The transverse-field Ising model on an offset stack of two triangles, at Γ = 4

With Pauli matrices on 6 sites, H = C − Γ Σ Xᵢ and C = Σ J ZᵢZⱼ over 9 bonds:
J = −1 on 1–2, 1–3, 2–3, 2–4, 3–4, 3–5, 4–5, 4–6, 5–6
Bound the lowest energy E₀.

Bounds are rounded outwards (lower ones down, upper ones up), and the values g(b) are rounded down before they are summed. Errors come from the printed bounds.

C is least, −9, in 2 configurations, such as all up. So −9 − 6×4 = −33 ≤ E₀ ≤ −24, the energy with every X = 1. Give each site half of its bonds' energy, of size at most ½Σ|J|. Xᵢ anticommutes with that, so E₀ ≥ −2×√(4² + 1²) − 2×√(4² + 1.5²) − 2×√(4² + 2²) ≥ −25.735.

No off-diagonal element is positive, so E₀ ≥ min Hψ/ψ over configurations, for any ψ > 0 (Barta). Take ψ = r^(C/2) with r = 0.874. If flipping site i raises C by 2bᵢ, then Hψ/ψ = Σ g(bᵢ) with g(b) = −b/2 − 4×0.874ᵇ, which is at least −4.335 at b = 4, −4.171 at 3, −4.056 at 2, −3.996 at 1, −4 at 0, −4.077 at −1, −4.237 at −2, −4.492 at −3, −4.856 at −4. The worst configuration at each value of C:
C | configurations | down spins of the worst | Hψ/ψ
−9 | 2 | {} | 2g(4) + 2g(3) + 2g(2) ≥ −25.124
−5 | 4 | {1} | g(4) + g(3) + 2g(2) + g(1) + g(−2) ≥ −24.851
−3 | 10 | {2} | g(3) + 3g(2) + g(0) + g(−3) ≥ −24.831
−1 | 10 | {3} | 2g(2) + 2g(1) + g(0) + g(−4) ≥ −24.96
1 | 20 | {1,5} | g(2) + g(1) + 2g(0) + g(−2) + g(−3) ≥ −24.781
3 | 16 | {1,4} | g(1) + 2g(0) + g(−1) + g(−2) + g(−4) ≥ −25.166
5 | 2 | {1,4,5} | 2g(−1) + 4g(−2) ≥ −25.102
So Barta's bound is E₀ ≥ −25.166.

The eigenvector certifies −24.68361 ≤ E₀ ≤ −24.68360. It has mean X ≈ 0.97, and weight ≈ 0.10 on the 2 minima of C. Optimized Barta and Rayleigh bounds, with sizes counted after symmetry, and errors from that upper end relative to the 0.6836 that it gains below −24:
  log ψ ∝ C (1 parameter): −25.145 (67%) and −24.6773 (0.92%)
  a weight per bond (5 parameters): −25.078 (58%) and −24.6777 (0.86%)
  + ZᵢZⱼ at distance 2 (8 parameters): −24.790 (16%) and −24.68345 (0.022%)
  + all ZᵢZⱼ (9 parameters): −24.735 (7.5%) and −24.68351 (0.013%)
  + any function of each bᵢ (12 parameters): −24.6906 (1.0%) and −24.68360 (<0.01%)
Minimizing ⟨H⟩ subject only to ⟨O†O⟩ ≥ 0 needs no enumeration. It gives −24.703 (2.8%; 30 moments) with O spanned by 1 and single Paulis, −24.703 (2.8%; 56 moments) with bond ZZ too and −24.68361 (<0.01%; 250 moments, 0.1 s) with all bond strings.

The two simple lower bounds at other fields, each retuned:
Γ | anticommutation ≥ | r | Barta ≥ | E₀ ≤
0.25 | −9.14 | 0.43 | −9.15 | −9.06
1 | −10.91 | 0.626 | −10.59 | −10.10
3 | −20.25 | 0.835 | −19.60 | −18.98
10 | −60.72 | 0.9496 | −60.43 | −60.24